Certifying the spin gap of 4-aminobenzaldehyde in the Hubbard model

The molecule is C₇H₇NO, with the SMILES Nc1ccc(C=O)cc1. Its nine heavy atoms, numbered in that order, have one π orbital each, and the nine bonds are 1–2–…–7, 8–9, 2–9 and 5–8. The Hamiltonian is H = −t Σ hᵢⱼ + Σ εᵢnᵢ + U Σ nᵢ↑nᵢ↓, where hᵢⱼ = Σσ (c†ᵢσ cⱼσ + h.c.) hops along a bond. Here t = 1 and U = 6, so energies are in units of t. The site energy εᵢ is −4.5 on nitrogen 1, −1 on oxygen 7, and 0 elsewhere.

For 10 π electrons in this finite lattice model, E(S) is the lowest energy with total spin S. Which spin lies lowest, and by how much?

Bounds are rounded outwards (lower ones down, upper ones up). Gaps and percentages come from the rounded numbers.

The Hückel levels are −4.733, −2.160, −1.622, −1, −0.930, 0.414, 1, 1.392 and 2.139, so 10 free electrons close a shell below a gap of 1.344. Atom by atom, the frontier orbitals are (0.14, −0.49, −0.30, 0.22, 0.50, 0.03, −0.47, 0.22, −0.30) at −0.930 and (0.07, −0.36, 0.04, 0.35, −0.18, −0.62, 0.44, 0.35, 0.04) at 0.414. The table has the first four of the five possible spins.

S | multiplets | free electrons | E(S) ≤ (Lanczos vector)
0 | 5,292 | −20.89 | −7.711
1 | 7,560 | −19.55 | −7.311
2 | 2,700 | −17.55 | −6.632
3 | 315 | −14.53 | −5.604

The trial states suggest Δ = E(1) − E(0) ≈ 0.400, but a positive lower bound on Δ needs a lower bound on E(1) above −7.711. We minimize ⟨H⟩ over moments for which ⟨A†B⟩ is a positive semidefinite matrix, and verify the dual solution in interval arithmetic. The sector enters as ⟨A†Z⟩ = 0 for Z = Σnᵢ − 10 and the total Sᶻ − S and S⁺, which annihilate a multiplet's top state. Moments are averaged over the symmetry (3↔9, 4↔8). Rung 0 draws A and B from 1, cᵢσ, nᵢ, nᵢ↑nᵢ↓, cᵢ↑cᵢ↓ and the spins Sᵢ, and each later rung adds a family, all together with adjoints, spin-rotated images and i ↔ j.

rung | added | moments | seconds | E(0) ≥ | E(1) ≥ | Δ ≥ | Δ ≤
0 | – | 180 and 327 | 0.2 | −14.630 | −13.325 | −5.614 | 7.319
1 | nᵢ↓cᵢ↑ on the 9 atoms | 250 and 467 | 0.3 | −8.526 | −8.129 | −0.418 | 1.215
2 | Sᶻᵢcⱼ↑ + S⁻ᵢcⱼ↓ on the 9 bonds | 470 and 924 | 1.2 | −8.043 | −7.628 | 0.083 | 0.732
3 | Sᶻᵢcₖ↑ + S⁻ᵢcₖ↓ on the 11 pairs i, k two bonds apart | 869 and 1819 | 6.1 | −7.903 | −7.524 | 0.187 | 0.592
4 | S⁺ᵢcⱼ↓ on the 9 bonds | 909 and 2770 | 23 | −7.903 | −7.500 | 0.211 | 0.592
5 | three-site density matrices, ρ ⪰ 0 on the 11 connected triples | 1240 and 3467 | 46 | −7.889 | −7.481 | 0.230 | 0.578
6 | c†ᵢσ cⱼσ′ and cᵢσ cⱼσ′ on the 9 bonds | 1408 and 3907 | 62 | −7.885 | −7.478 | 0.233 | 0.574

Rung 2 is the first to prove Δ > 0, and the last bracket is 85% as wide as the expected gap. For the other spins, rung 1 without the condition on S⁺ gives E(S) ≥ −7.269 for all S ≥ 2. So the ground state is a singlet, and these bounds put every other spin at least 0.233 higher. The differences of each rung's two lower bounds, 0.397, 0.415, 0.379, 0.403, 0.408 and 0.407 from rung 1 on, are only estimates. At rung 3, a rotation-invariant mixture with only ⟨S²⟩ ≥ 2 has 869 moments and gives E(1) ≥ −7.878, a loss of 0.354. Keeping Sᶻ = 1 but dropping the condition on S⁺ gives −7.525, a loss of 0.001.

Some uncertified moments at rung 6, beside the symmetry-averaged trial states', are:

moment | S = 0, optimum | S = 0, trial | S = 1, optimum | S = 1, trial
⟨Sᶻ₁⟩ | 0.000 | 0.000 | 0.010 | 0.011
⟨Sᶻ₂⟩ | 0.000 | 0.000 | 0.146 | 0.184
⟨Sᶻ₃⟩ | 0.000 | 0.000 | 0.046 | 0.023
⟨Sᶻ₄⟩ | 0.000 | 0.000 | 0.145 | 0.160
⟨Sᶻ₅⟩ | 0.000 | 0.000 | 0.067 | 0.089
⟨Sᶻ₆⟩ | 0.000 | 0.000 | 0.095 | 0.033
⟨Sᶻ₇⟩ | 0.000 | 0.000 | 0.300 | 0.317
⟨h₁₂⟩ | 0.450 | 0.442 | 0.449 | 0.436
⟨h₂₃⟩ | 0.841 | 0.817 | 0.753 | 0.694
⟨h₃₄⟩ | 0.875 | 0.838 | 0.823 | 0.814
⟨h₄₅⟩ | 0.817 | 0.789 | 0.649 | 0.572
⟨h₅₆⟩ | 0.560 | 0.518 | 0.782 | 0.799
⟨h₆₇⟩ | 1.053 | 1.070 | 0.648 | 0.677
electrons per orbital at −1.000 | 1.578 | 1.532 | 1.489 | 1.454
electrons per orbital at −0.930 | 1.498 | 1.455 | 1.312 | 1.259
electrons per orbital at 0.414 | 0.571 | 0.581 | 0.820 | 0.830
electrons per orbital at 1.000 | 0.425 | 0.469 | 0.515 | 0.547